The 4pπ level of NLi⁹⁺ at R = 2.5 bohr

An electron in ℝ³ has H = −½Δ − 7/r_A − 3/r_B in atomic units, with A and B fixed 2.5 apart. In ξ = (r_A+r_B)/2.5 and η = (r_B−r_A)/2.5, 4pπ has axial angular momentum m = 1, 2 nodes in ξ and no node in η. We enclose the 4pπ eigenvalue E.

Bounds are rounded outwards (lower ones down, upper ones up). Gaps and percentages come from the printed numbers, unless stated otherwise.

At R = 0 the level is the 4p state of charge 10, at −25/8. At large R, 4pπ becomes A's n = 4 parabolic state with n₁ = 2, n₂ = 0, at −49/32.

With E = −(8/25)p², 2r_Ar_B(H−E) splits into
X = −∂(ξ²−1)∂ + 1/(ξ²−1) + p²(ξ²−1) − 25ξ on ξ > 1 and Y = −∂(1−η²)∂ + 1/(1−η²) + p²(1−η²) − 10η on |η| < 1.
Let α be X's third eigenvalue, and β Y's lowest. Both grow with p, and they cancel at the p of 4pπ. So any p and λ with α ≥ λ ≥ −β prove E ≥ −(8/25)p², and the reverse inequalities prove the reverse.

For a lower bound take p = 2.65 and λ = −2.3, and put ν = 25/2p = 250/53 and x = 5.3(ξ−1). Expand in Laguerre functions, f = √x e^(−x/2) Σ cₖLₖ⁽¹⁾(x), whose squared norms go as the binomials C(k+1,1). X is the diagonal 10.6(k+1) − ν(ν−1) − 25, plus D†D with D = x d/dx + x/2 − 197/53, minus 2.65/(x+10.6). D†D is a sum of squares that link neighbouring k. The last term is −1/4 plus more squares, since f²x/(x+10.6) is the minimum of (f−d)² + xd²/10.6 over a second series d with coefficients dₖ. Dropping the squares that reach k ≥ 4 can only lower X + 2.3. It leaves a diagonal tail ≥ 12.5 and this form, exact in the proof and rounded here:
−29.88c₀² − 38.57c₁² − 26.05c₂² + 7.668c₃² + (3.217c₀ + 2c₁)² + 2(2.217c₁ + 3c₂)² + 3(1.217c₂ + 4c₃)² + 0.25(c₀ − d₀)² + 0.5(c₁ − d₁)² + 0.75(c₂ − d₂)² + (c₃ − d₃)² + 0.04717(d₀ − d₁)² + 0.1415(d₁ − d₂)² + 0.2830(d₂ − d₃)².
Gaussian elimination, here and below on the exact form, gives the pivots 0.297 (d₀), −19.5 (c₀), 0.681 (d₁), −22.5 (c₁), 1.15 (d₂), 4.43 (c₂), 1.20 (d₃), 8.45 (c₃). Each negative one counts an eigenvalue under λ, and with 2 negative pivots, α ≥ −2.3.

On series Σ (2l+1)uₗPₗ⁽¹⁾(η) of associated Legendre functions, Y − 2.3 has the form Σ C(l+1,2)[(2l+1)(l²+l−12.3)uₗ² + 10(l+2)(uₗ−uₗ₊₁)² + 7.0225(l+2)(l+3)(uₗ−uₗ₊₂)²/(2l+3)]. Dropping the squares that reach l ≥ 7 leaves a tail ≥ 43.7 and this symmetric 6×6 band matrix:
l | diagonal | to l+1 | to l+2 | pivot
1 | 15.95 | −30 | −16.85 | 16.0
2 | 115.7 | −120 | −60.19 | 59.3
3 | 564.7 | −300 | −140.5 | 159
4 | 1921 | −600 | −268.1 | 562
5 | 4711 | −1050 | – | 2800
6 | 9426 | – | – | 8464
With no negative pivot, β ≥ 2.3 and E ≥ −(8/25)(2.65)² ≥ −2.248.

For an upper bound keep every square, but set the coefficients with k ≥ 4 or l ≥ 7 to zero, which can only raise α and β. At p = 2.63, λ = −2.5 and ν = 1250/263, X + 2.5 gives
−30.07c₀² − 39.09c₁² − 27.08c₂² + 5.973c₃² + (3.253c₀ + 2c₁)² + 2(2.253c₁ + 3c₂)² + 3(1.253c₂ + 4c₃)² + 4(0.2529c₃)² + 0.25(c₀ − d₀)² + 0.5(c₁ − d₁)² + 0.75(c₂ − d₂)² + (c₃ − d₃)² + 0.04753(d₀ − d₁)² + 0.1426(d₁ − d₂)² + 0.2852(d₂ − d₃)² + 0.4753d₃²,
with pivots 0.298 (d₀), −19.4 (c₀), 0.683 (d₁), −22.7 (c₁), 1.15 (d₂), 3.87 (c₂), 1.68 (d₃), −3.24 (c₃), so α < −2.5. Y − 2.5 gives Σ C(l+1,2)[(2l+1)(l²+l−12.5)uₗ² + 10(l+2)(uₗ−uₗ₊₁)² + 6.9169(l+2)(l+3)(uₗ−uₗ₊₂)²/(2l+3)], which is about −11 at (u₁, u₂, u₃, u₄, u₅, u₆) = (18, 8, 3, 1, 0, 0). So β < 2.5 and E < −2.213.

Keeping N Laguerre and L Legendre terms, and tuning p, gives these bounds on E. The spreads are the distances between the two bounds on α, and on β, at the true p.
N | L | α spread | β spread | lower | upper | gap/(−E) | time
0 | 0 | – | – | −3.98 | none | – | 5 ms
4 | 2 | 0.004 | 9 | −2.88 | −2.11 | 35% | 8 ms
4 | 4 | 0.004 | 0.9 | −2.292 | −2.224 | 3.1% | 8 ms
4 | 6 | 0.004 | 0.007 | −2.22908 | −2.22827 | 0.036% | 8 ms
5 | 8 | 5×10⁻⁵ | 2×10⁻⁵ | −2.2284709 | −2.2284665 | 0.00020% | 8 ms
6 | 10 | 1×10⁻⁶ | 1×10⁻⁸ | −2.22846831 | −2.22846820 | 4.9×10⁻⁶% | 9 ms
The first row, with no squares, solves 12p + 12.5/p − 156.25/p² = 33.25. With long cuts but one whole group of squares omitted, the bound is −2.81 without D†D (26% too low), −2.59 without 10(1−η) (16% too low), −2.56 without p²(1−η²) (15% too low) and −2.2335 without the differences of the dₖ (0.23% too low).

Uncertified, the eigenfunctions of X and Y for 4pπ have ⟨ξ⟩ = 2.043, ⟨ξ²⟩ = 5.052, ⟨η⟩ = 0.659 and ⟨η²⟩ = 0.489. So ⟨1/r_A⟩ = (4/5)(2.043 + 0.659)/(5.052 − 0.489) = 0.474, ⟨1/r_B⟩ = (4/5)(2.043 − 0.659)/(5.052 − 0.489) = 0.243. Their unrounded values give ⟨−½Δ⟩ = 1.82 and, by the virial theorem, dE/dR = 0.17.

Going through the united atom's n = 4 shell, cuts that reach a gap of 0.01% before rounding give:
level | ξ, η nodes | p | N | L | E
4sσ | 3, 0 | 2.6 | 5 | 7 | [−2.1399, −2.1397]
4pσ | 2, 1 | 2.7 | 5 | 8 | [−2.3650, −2.3648]
4pπ | 2, 0 | 2.6 | 5 | 7 | [−2.2285, −2.2284]
4dσ | 1, 2 | 3.2 | 4 | 9 | [−3.2081, −3.2079]
4dπ | 1, 1 | 2.8 | 4 | 8 | [−2.5693, −2.5692]
4dδ | 1, 0 | 2.7 | 4 | 6 | [−2.3479, −2.3476]
4fσ | 0, 3 | 3.7 | 3 | 10 | [−4.4662, −4.4660]
4fπ | 0, 2 | 3.2 | 3 | 9 | [−3.3647, −3.3646]
4fδ | 0, 1 | 2.9 | 3 | 7 | [−2.7648, −2.7645]
4fφ | 0, 0 | 2.8 | 3 | 6 | [−2.4900, −2.4899]
This proves 4fσ < 4fπ < 4dσ < 4fδ < 4dπ < 4fφ < 4pσ < 4dδ < 4pπ < 4sσ.